An off-centre donor in a flat parabolic dot and a perpendicular magnetic field

The confinement has ω_x = 4 and ω_y = 4, and B = 2 lies along z. In effective atomic units and without spin, H = ½(p + A)² + 8(x − 1)² + 8y² − 1/r, with A = (−y, x). Enclose E, the lowest level, in the 2D continuum.

Bounds, including intermediate ones, are rounded outwards (lower ones down, upper ones up). Gaps and percentages come from the printed numbers.

Expanded, H = H₀ − 1/r with H₀ = ½p² + 8.5r² − 16x + L_z + 8. Its normal modes have Ω⁴ − 36Ω² + 256 = 0, or Ω = 3.123 and 5.123. So its spectrum starts at E₀ ≈ 4.123.

By the diamagnetic inequality, 0.355(p + A)² − 1/r ≥ −2/0.71. The rest of H is at least 2.173, so E ≥ −0.644. Giving 0.28p² to the attraction puts its level n = 1/2 at −2/0.56. Then H₀ − 0.28p² has Ω⁴ − 16.96Ω² + 41.9904 = 0, or Ω = 1.735 and 3.735; and a classical minimum of −56/81, so it's at least 2.043. Together, E ≥ −1.529. From above, the trial function e^(−λr) with n, m = 1/2, 0 has ⟨H⟩ = 0.5λ² − 2λ + 8 + 12.75/λ², and λ = 3 gives E ≤ 7.917.

To prove E ≥ ε, show that H − ε has no negative eigenvalue. For a share t of the kinetic energy, write H − ε = [t(p² + λ²)/2 − 1/r] + W. The bracket is diagonal in the Sturmians, which are Coulomb functions with the common exponent λ and ⟨1/r⟩ = 1. Its entries are tλn − 1, with n = radial nodes + |m| + ½, so only the first few are negative. If W ≥ 0, then W ≥ WP(PWP)⁻¹PW for any projector P (Aronszajn), and with P on a few Sturmians that leaves a finite matrix. For one function φ, with w = ⟨s, Wφ⟩ on each Sturmian s, the determinant changes sign, so that one negative eigenvalue is lifted, if ⟨φ, Wφ⟩ + Σw²/(tλn − 1) < 0. Sturmians left out of a table have w = 0.

Take t = 0.18, λ = 4.5 and ε = 1.7. Then H₀ − 0.09p² has Ω⁴ − 29.88Ω² + 167.444 = 0, or Ω = 2.7336 and 4.7336; and a classical minimum of −72/647, so it's at least 3.6223. That is at least ε + tλ²/2 = 3.5225, so W ≥ 0. For the single Sturmian φ with n, m = 1/2, 0, which L_z annihilates,
  Wφ = [1.845/r − 3.825 + 8.5r² − 16x]φ.
The table has each operator's element between s and φ at λ = 1. By scaling, w is their sum with the weights −3.825/4.5 = −0.85, 8.5/4.5³ ≈ 0.093278 and −16/4.5² ≈ −0.79012, plus 1.845 for s = φ.
s (n, m) | overlap | r² | x | w | tλn − 1 | w²/(tλn − 1)
1/2, 0 | 1/2 | 3/4 | 0 | 1.490 | −0.595 | −3.731
3/2, 0 | −1/2 | −9/4 | 0 | 0.2151 | 0.215 | 0.2152
3/2, 1 | 0 | 0 | 3√2/8 | −0.4190 | 0.215 | 0.8166
3/2, −1 | 0 | 0 | 3√2/8 | −0.4190 | 0.215 | 0.8166
5/2, 0 | 0 | 9/4 | 0 | 0.2099 | 1.025 | 0.04298
5/2, 1 | 0 | 0 | −√6/8 | 0.2419 | 1.025 | 0.05709
5/2, −1 | 0 | 0 | −√6/8 | 0.2419 | 1.025 | 0.05709
7/2, 0 | 0 | −3/4 | 0 | −0.06996 | 1.835 | 0.0027
The last column and ⟨φ, Wφ⟩ = 1.490 add up to −0.23 < 0. That lifts the bracket's only negative entry, so E ≥ 1.7.

Now P takes all Sturmians with n ≤ N. The upper bound is Rayleigh–Ritz's in the same shells, with its own λ, and both are checked in interval arithmetic.
N | functions | λ | t | lower | upper | gap/binding | seconds, given λ
1/2 | 1 | 4.5 | 0.18 | 1.7 | 8.0 | 5.2 | 0.02
3/2 | 4 | 3.5 | 0.172 | 2.56 | 5.0 | 2.0 | 0.02
5/2 | 9 | 4 | 0.126 | 2.77 | 3.82 | 0.86 | 0.03
9/2 | 25 | 4 | 0.116 | 2.877 | 3.09 | 0.17 | 0.03
13/2 | 49 | 6 | 0.05935 | 2.8987 | 2.929 | 0.025 | 0.04
19/2 | 100 | 6 | 0.05917 | 2.90263 | 2.90375 | 9.2e-4 | 0.1
27/2 | 196 | 8 | 0.03527 | 2.902780 | 2.9028123 | 2.6e-5 | 0.4
39/2 | 400 | 8 | 0.03526 | 2.90280506 | 2.90280521 | 1.2e-7 | 1
With E₀ ≈ 4.123105626, the binding energy obeys 1.22030041 ≤ E₀ − E ≤ 1.22030057, and relative gaps use its lower end. The earlier lower bounds fall short of the best upper one by 291% (diamagnetic inequality), 363% (shared kinetic energy) and 98.6% (one-function projection). For a host like GaN (mass 0.22, permittivity 9.5) the energy unit is 66.3 meV, so this level lies about 80.9 meV below E₀ at 252 T.

Perturbation theory from −2 adds 11.1875 at first order, and −11.22 (|m| = 0) and −21 (|m| = 1) at second order. Its total, −23.0, is below the best lower bound by 2120% of the binding energy.

Keeping only the lowest angular momenta, at N = 27/2 and the same λ, with t searched afresh:
max abs(m) | its weight in ψ at N = 39/2 (uncertified) | lower | upper
0 | 0.3262 | 1.1 | 7.7
1 | 0.3861 | 2.32 | 4.8
2 | 0.1836 | 2.76 | 3.58
3 | 0.0720 | 2.877 | 3.15
4 | 0.0236 | 2.8979 | 2.986

The best Ritz function's moments (uncertified), with the first trial's in brackets, are ⟨1/r⟩ ≈ 1.46 (6.00), ⟨x²⟩ ≈ 0.897 (0.0833), ⟨y²⟩ ≈ 0.112 (0.0833), ⟨x⟩ ≈ 0.865 (0) and ⟨L_z⟩ ≈ −0.756 (0).

Varying a factor on the confining frequencies:
factor | E₀ | binding at least | at most
0.3 | 1.562 | 2.5631 | 2.5632
0.7 | 2.973 | 1.5639 | 1.5640
1 | 4.123 | 1.2203 | 1.2204
1.4 | 5.689 | 1.0976 | 1.0977

The lowest level of H + gx is concave in g, and its slope is the mean ⟨x⟩. So the chords between lower bounds at ±g and E ≤ 2.90280521 enclose that mean.
g | lower at g | lower at −g | mean ≥ | ≤
5 | 5.99469371 | −2.47362360 | 0.61 | 1.08
0.5 | 3.32340998 | 2.45847558 | 0.841 | 0.889
0.05 | 2.94594782 | 2.85942500 | 0.8628 | 0.8677